7 + 6 + 4 unequal charges on the sphere S² with the Coulomb repulsion 1/r

17 classical particles lie on the unit sphere in ℝ³: 7 of kind A with charge q = 1, 6 of kind B with charge q = 2 and 4 of kind C with charge q = 3. A pair at chord distance r has the energy qq′ times 1/r. Enclose the lowest total energy E₀.

Bounds are rounded outwards (lower ones down, upper ones up). Unless stated otherwise, gaps come from the printed bounds, and shares of the gap are rounded so that they add up.

With t = x·y = 1 − r²/2, two unit charges have f(t) = 1/(2 − 2t)^(1/2). The zonal polynomials of S² are P₁ = t, P₂ = (3t² − 1)/2, P₃ = (5t³ − 3t)/2, P₄ = (35t⁴ − 30t² + 3)/8, … By the addition theorem, Σ_ij z_i z_j P_k(t_ij) ≥ 0 for any weights z.

First take z = q. Then any h = Σ c_k P_k ≤ f with c₁, c₂, … ≥ 0 gives E₀ ≥ [961c₀ − 67h(1)]/2, as Σq = 31 and Σq² = 67. That is the Delsarte–Yudin problem for M = 961/67 ≈ 14.343 equal particles. If their low multipoles vanished, a particle's partners would have Σ t^j = M⟨t^j⟩ − 1, with the uniform average ⟨t^j⟩, that is −1, 3.7811, −1, 1.8687, −1, 1.049, … The best h of degree m touches f at the nodes t of their Gauss or Radau rule, with weights w, and proves 33.5 Σ w f. The table uses the unrounded t and w.
m | t (w) | f(t) | lower bound
1 | −0.075 (13.34) | 0.6820 | 304.8
2 | −1 (3.27), 0.225 (10.07) | 0.5000, 0.8034 | 325.8
3 | −0.624 (6.4), 0.431 (6.95) | 0.5548, 0.9372 | 337.00
4 | −1 (1.34), −0.395 (6.37), 0.507 (5.63) | 0.5000, 0.5988, 1.007 | 340.23
5 | −0.848 (2.77), −0.248 (5.49), 0.534 (5.08) | 0.5202, 0.6330, 1.036 | 341.05

A single h touches f at the same t for all pairs, whatever their charges. Instead give pairs of the kinds a and b their own h_ab = c_ab + Σ G_k[a, b] P_k ≤ f. If the matrices G_k are positive semidefinite, each multipole term T_k = ½ Σ_ij q_i q_j G_k[a_i, a_j] P_k(t_ij) is nonnegative, and E is a constant plus Σ_pairs qq′(f − h_ab) + Σ T_k. A certificate of degree 3, checked in interval arithmetic, is
h_AA = 0.8251 + 0.566 P₁ + 0.319 P₂ + 0.167 P₃
h_AB = 0.8235 + 0.538 P₁ + 0.287 P₂ + 0.13 P₃
h_AC = 0.8193 + 0.513 P₁ + 0.259 P₂ + 0.103 P₃
h_BB = 0.8192 + 0.513 P₁ + 0.26 P₂ + 0.102 P₃
h_BC = 0.8135 + 0.489 P₁ + 0.234 P₂ + 0.081 P₃
h_CC = 0.8069 + 0.467 P₁ + 0.211 P₂ + 0.065 P₃
The G_k pass an exact positivity test, with determinants 7.9×10⁻⁷, 1.0×10⁻⁷, 8.5×10⁻⁸. The constant is qq′c_ab for each pair, less ½q² Σ_k G_k[a, a] for each particle:
E₀ ≥ 21 × 0.8251 + 84 × 0.8235 + 84 × 0.8193 + 60 × 0.8192 + 144 × 0.8135 + 54 × 0.8069 − 3.5 × 1.052 − 12 × 0.875 − 18 × 0.743 = 337.6349.

Semidefinite programs give the best certificates. The middle columns are the dual optimum's nearest shell with at least 0.05 partners, as t (partners), and are uncertified.
degree | A around A | A around B | A around C | B around B | B around C | C around C | lower bound | seconds
1 | 0.005 (6) | −0.029 (7) | −0.064 (7) | −0.064 (5) | −0.1 (6) | −0.138 (3) | 305.0 | 0.06
2 | 0.337 (5.27) | 0.29 (5.1) | 0.24 (4.95) | 0.239 (4.24) | 0.187 (4.14) | 0.13 (2.71) | 326.2 | 0.1
3 | 0.575 (4.11) | 0.514 (2.95) | 0.448 (3.54) | 0.447 (3.08) | 0.376 (3.08) | 0.298 (1.78) | 337.72 | 0.2
5 | 0.746 (2.58) | 0.659 (1.24) | 0.558 (3.24) | 0.56 (2.91) | 0.449 (2.13) | 0.328 (1.55) | 342.713 | 0.4
7 | 0.761 (0.86) | 0.664 (2.09) | 0.593 (3.39) | 0.548 (1.78) | 0.454 (2.82) | 0.358 (0.37) | 342.998 | 0.5
12 | 0.752 (0.43) | 0.666 (2.51) | 0.591 (3.33) | 0.56 (1.07) | 0.471 (2.97) | 0.368 (0.05) | 343.085 | 1.1
20 | 0.752 (0.5) | 0.666 (2.4) | 0.591 (3.38) | 0.561 (1.25) | 0.471 (2.83) | 0.367 (0.14) | 343.086 | 1.8

The best of 800 numerical descents (point group C2v) has its nearest pairs in these ranges (up to four in a row).
pairs | t (partners) | energy of all such pairs
A around A | 0.76 to 0.75 (1.43), 0.34 (0.29), 0.27 (0.57), 0.09 (0.57) | 17.714
A around B | 0.69 to 0.66 (2.33), 0.16 to 0.08 (2), −0.01 (0.67), −0.14 (0.33) | 72.609
A around C | 0.61 to 0.6 (2), −0.16 (1), −0.36 (1), −0.51 (1) | 61.748
B around B | 0.56 (1.33), 0.49 (0.67), −0.08 (0.67), −0.44 (1.33) | 46.366
B around C | 0.49 to 0.44 (2), −0.15 (1), −0.39 (1), −0.65 (1) | 101.893
C around C | 0.37 to 0.34 (2), −0.29 (1) | 42.890
So 343.086 ≤ E₀ ≤ 343.220. Relative to the correlation energy (the 103.8 saved over random positions), the gap is 2.1% with a single h of degree 5, and with matrices 37% at degree 1, 16% at 2, 5.3% at 3, 0.49% at 5, 0.21% at 7, 0.13% at 12 and 0.13% at 20.

From unrounded values, the last gap comes from T₁ (32%), f − h on AB pairs (11%), T₆ (8%), T₄ (8%) and other terms, each no larger (41% in all). In the degree-20 certificate, the top eigenvectors of G₁, G₂, …, times the charges, weight a C 2.61, 2.22, 1.74, 1.17, 0.53, −0.2, −1.03 times as much as an A, against the charge ratio 3.